Two-electron density-matrix bounds for CCP with C1–C2 at 2.6 Å, (9e, 9o)

The model geometry is linear, with these bond lengths in Å: C1–C2 1.31; C2–P 1.61. From there C1–C2 is set to 2.6 Å, the pieces moving rigidly. H is the Coulomb Hamiltonian of 9 electrons in the 9 natural orbitals of a ²B₁ CASSCF/cc-pVDZ solution, with 9 inner orbitals (7 a₁, 1 b₁, 1 b₂) kept full. This finite model is defined by its integrals in double precision, and its lower bounds say nothing about the continuum.

Orbitals (C2v labels; main atomic weights):
1 (a₁): C1 2sσ
2 (b₁): π(C2–P); P 3p 52%, C2 2p 47%
3 (b₂): π(C2–P); P 3p 51%, C2 2p 47%
4 (a₁): σ(C1–C2); C1 2p 42%, C2 2p 37%
5 (b₁): C1 2pπ
6 (a₁): σ*(C1–C2); C1 2p 56%, C2 2p 26%
7 (b₁): π*(C2–P); C2 2p 52%, P 3p 47%
8 (b₂): π*(C2–P); C2 2p 52%, P 3p 48%
9 (b₂): C1 2pπ

The determinant Φ with occupations |222210000⟩ and unpaired spins up lies at −416.0688 hartree. E is H's lowest doublet eigenvalue, in millihartree (mEh) from there, and −E will be called the correlation energy. How closely does each positivity condition bound E, and what does it forbid?

Energy bounds are rounded outwards (lower ones down, upper ones up). The gaps and percentages that follow come from the printed numbers, and are rounded down where marked ≥.

⟨H⟩ is linear in the one- and two-electron density matrices (the moments), so its minimum under conditions that every state obeys is a lower bound, here certified in interval arithmetic. The minimizing moments are called the optimum. With annihilators a, occupations n = a†a and their total N, ⟨B†B⟩ ≥ 0 for any linear combination B of monomials aa (D), a†a† (Q) or a†a (G). For aaa (T1) or a†aa (T2), the three-electron terms cancel in ⟨B†B + BB†⟩ ≥ 0. With S_z = S = 1/2, the sum rules are ⟨X(N↑ − 5)⟩ = ⟨X(N↓ − 4)⟩ = ⟨XS₊⟩ = 0 for X = 1 or a†a. They fix 10 ↑↑, 20 ↑↓ and 6 ↓↓ electron pairs, and 6, 20 and 10 hole pairs. The 1,287 distinct moments fill blocks of these sizes.
operators | A₁ | A₂ | B₁ | B₂
D, Q, ΔS_z = 0 | 27 | 18 | 18 | 18
D, Q, ΔS_z = ±1 | 9 | 9 | 9 | 9
G, ΔS_z = 0 | 54 | 36 | 36 | 36
G, ΔS_z = ±1 | 27 | 18 | 18 | 18
T1, ΔS_z = ±1/2 | 81 | 81 | 81 | 81
T1, ΔS_z = ±3/2 | 19 | 27 | 19 | 19
T2, ΔS_z = ±1/2 | 270 | 243 | 270 | 270
T2, ΔS_z = ±3/2 | 81 | 81 | 81 | 81

H couples Φ by V = 177 mEh to a function with occupations |222012000⟩ that lies Δ = 349 above it, so those two alone reach about Δ/2 − √(V² + Δ²/4) = −74. Full CI (2,212 ²B₁ functions) gives a state Ψ with the leading weights |222210000⟩ 0.690, |222012000⟩ 0.111, |222111000⟩ 0.043, |211210110⟩ 0.023, |220210020⟩ 0.023, |202210200⟩ 0.023 and occupations 1.951, 1.880, 1.879, 1.653, 1.000, 0.346, 0.120, 0.119, 0.051. Another doublet lies only about 23 mEh higher, so an optimum may resemble a mixture of states more than Ψ. Ψ proves E ≤ −189.72 and is numerically exact, so a lower bound's gap to that is its own slack. Among cheaper upper bounds, CISD (118 functions) gives −159, CISDT (538 functions) gives −163 and CISDTQ (1,294 functions) gives −187.2, with excitations counted by orbital occupations.

In the ladder, Pauli caps each spin orbital at one electron. An eigenvalue is the least value of a condition's mean square over B with coefficients of norm 1, and the last column has those below −10⁻⁵ of the next two conditions, at each optimum.
conditions | E ≥ | gap | gap over −E | seconds | eigenvalues
D | −5481 | 5291.28 | 2789% | 1 | Q −3.5, G −16
D+Pauli | −4757 | 4567.28 | 2407% | 1.1 | Q −1.0, G −6.5
DQ | −3206 | 3016.28 | 1590% | 0.8 | G −2.9, T1 −0.50
DG | −248.3 | 58.58 | 31% | 1.0 | Q −0.10, T1 −0.10
DQG | −218.3 | 28.58 | 15% | 1.1 | T1 −0.042, T2 −0.060
DQG+T1 | −201.16 | 11.44 | 6.0% | 2.2 | T2 −0.021
DQG+T2 | −192.35 | 2.63 | 1.4% | 18 | T1 −0.0018
DQG+T1+T2 | −192.17 | 2.45 | 1.3% | 18 | –

D alone lets orbital 1 [C1 2sσ] hold 4.22 electrons, and Pauli closes 14% of the D gap.

The D+Pauli optimum violates Q, for example on orbitals 1 [C1 2sσ] and 9 [C1 2pπ]. For B = a†₁↑a†₉↑, B†B = (1−n₁↑)(1−n₉↑) = 1 − n₁↑ − n₉↑ + n₁↑n₉↑ has the mean 0.001 in Ψ, but −0.951 in that optimum. In all, Q closes 34% of the D+Pauli gap. Imposing this inequality alone gives E ≥ −4639, or 7.6% of the gain from Q. All of Q on these 2 orbitals gives E ≥ −4444, or 20% of that gain.

The DQ optimum violates G, for example on orbitals 8 [π*(C2–P)] and 9 [C1 2pπ]. For B = a†₈↑a₉↓, B†B = (1−n₈↑)n₉↓ = n₉↓ − n₈↑n₉↓ has the mean 0.024 in Ψ, but −0.831 in that optimum. In all, G closes 99.1% of the DQ gap. Imposing this inequality alone gains next to nothing. All of G on these 2 orbitals gives E ≥ −3189, or 0.6% of the gain from G.

The DG optimum violates Q, for example on orbitals 3 [π(C2–P)] and 8 [π*(C2–P)]. Take B₁ = a†₈↑a†₈↓ and B₂ = a†₃↑a†₃↓.
rounded mean of | Ψ | DG
B₁†B₁ = (1−n₈↑)(1−n₈↓) = 1 − n₈↑ − n₈↓ + n₈↑n₈↓ | 0.917 | 0.926
B₂†B₂ = (1−n₃↑)(1−n₃↓) = 1 − n₃↑ − n₃↓ + n₃↑n₃↓ | 0.036 | −0.005
B₁†B₂ = a₈↓a₈↑a†₃↑a†₃↓ = a†₃↑a†₃↓a₈↓a₈↑ | −0.176 | −0.181
The last column's −0.005 for B₂ is already impossible, and the cross term makes it worse. For B = B₁ + 4B₂, ⟨B†B⟩ = 0.926 − 16×0.005 − 8×0.181 = −0.602, against 0.085 in Ψ. In all, Q closes 51% of the DG gap. Imposing this 2×2 block alone gives E ≥ −247.4, or 3.0% of the gain from Q. All of Q on these 2 orbitals gives E ≥ −247.4, or 3.0% of that gain.

The DQG optimum violates T1, for example on orbitals 5, 9 [C1 2pπ]. For B = a₉↑a₅↓a₅↑ (braces are anticommutators), {B†, B} = n₅↑n₅↓n₉↑ + (1−n₅↑)(1−n₅↓)(1−n₉↑) = 1 − n₅↑ − n₅↓ − n₉↑ + n₅↑n₅↓ + n₅↑n₉↑ + n₅↓n₉↑ has the rounded mean 0.000 in Ψ, but −0.029 in that optimum. In all, T1 closes 60% of the DQG gap. Imposing this inequality alone gives E ≥ −217.9, or 2.3% of the gain from T1. All of T1 on these 2 orbitals gives E ≥ −217.9, or 2.3% of that gain.

The DQG optimum violates T2, for example on orbitals 2 [π(C2–P)], 5 [C1 2pπ] and 7 [π*(C2–P)]. For B = a†₅↓a₇↑a₂↑, {B†, B} = n₂↑(1−n₅↓)n₇↑ + (1−n₂↑)n₅↓(1−n₇↑) = n₅↓ − n₂↑n₅↓ + n₂↑n₇↑ − n₅↓n₇↑ has the mean 0.007 in Ψ, but −0.022 in that optimum. In all, T2 closes 91% of the DQG gap. Imposing this inequality alone gains next to nothing. All of T2 on these 3 orbitals gains next to nothing.

The DQG+T1 optimum violates T2, for example on orbitals 1 [C1 2sσ], 4 [σ(C1–C2)] and 6 [σ*(C1–C2)]. Take B₁ = a†₁↓a₆↑a₁↑ and B₂ = a†₁↓a₄↑a₁↑.
rounded mean of | Ψ | DQG+T1
{B₁†, B₁} = n₁↑(1−n₁↓)n₆↑ + (1−n₁↑)n₁↓(1−n₆↑) = n₁↓ − n₁↑n₁↓ + n₁↑n₆↑ − n₁↓n₆↑ | 0.0018 | 0.0001
{B₂†, B₂} = n₁↑(1−n₁↓)n₄↑ + (1−n₁↑)n₁↓(1−n₄↑) | 0.0006 | 0.0000
{B₁†, B₂} = [n₁↑(1−n₁↓) − (1−n₁↑)n₁↓]a†₆↑a₄↑ = (n₁↑ − n₁↓)a†₆↑a₄↑ | −0.0002 | −0.0037
In the last column B₂ has a mean square of about zero, which by Cauchy–Schwarz leaves no room for such a cross term. For B = B₁ + B₂, ⟨B†B + BB†⟩ = 0.0001 + 0.0000 − 2×0.0037 = −0.0073, against 0.0020 in Ψ. In all, T2 closes 79% of the DQG+T1 gap. Imposing this 2×2 block alone gives E ≥ −201.11, or 0.6% of the gain from T2. All of T2 on these 3 orbitals gives E ≥ −200.53, or 7.0% of that gain.

The optima's moments, here and above, are uncertified. In this selection, n with no arrow counts both spins, and S is an orbital's spin.
rounded mean of | Ψ | DQG+T1+T2 | DQG+T1 | DQG | DQ
n₁ | 1.951 | 1.949 | 1.940 | 1.911 | 1.000
n₂ | 1.880 | 1.873 | 1.853 | 1.809 | 1.105
n₃ | 1.879 | 1.871 | 1.850 | 1.804 | 1.104
n₄ | 1.653 | 1.650 | 1.647 | 1.661 | 1.001
n₅ | 1.000 | 0.996 | 0.966 | 0.966 | 1.000
n₆ | 0.346 | 0.346 | 0.341 | 0.332 | 0.999
n₇ | 0.120 | 0.126 | 0.140 | 0.142 | 0.895
n₈ | 0.119 | 0.125 | 0.138 | 0.141 | 0.896
n₉ | 0.051 | 0.063 | 0.124 | 0.233 | 1.000
a†₆↑a†₆↓a₄↓a₄↑ | −0.315 | −0.311 | −0.300 | −0.280 | −0.287
a†₈↑a†₈↓a₃↓a₃↑ | −0.176 | −0.176 | −0.181 | −0.195 | −0.069
a†₇↑a†₇↓a₂↓a₂↑ | −0.175 | −0.176 | −0.181 | −0.194 | −0.076
S₄·S₅ | −0.022 | −0.022 | −0.015 | −0.014 | 0.005
S₅·S₆ | −0.019 | −0.019 | −0.030 | −0.032 | −0.008

So −192.17 ≤ E ≤ −189.72. CISD provably holds at least 159/218.3 ≥ 72.8% of the correlation energy by DQG, and 159/192.17 ≥ 82.7% by DQG+T1+T2.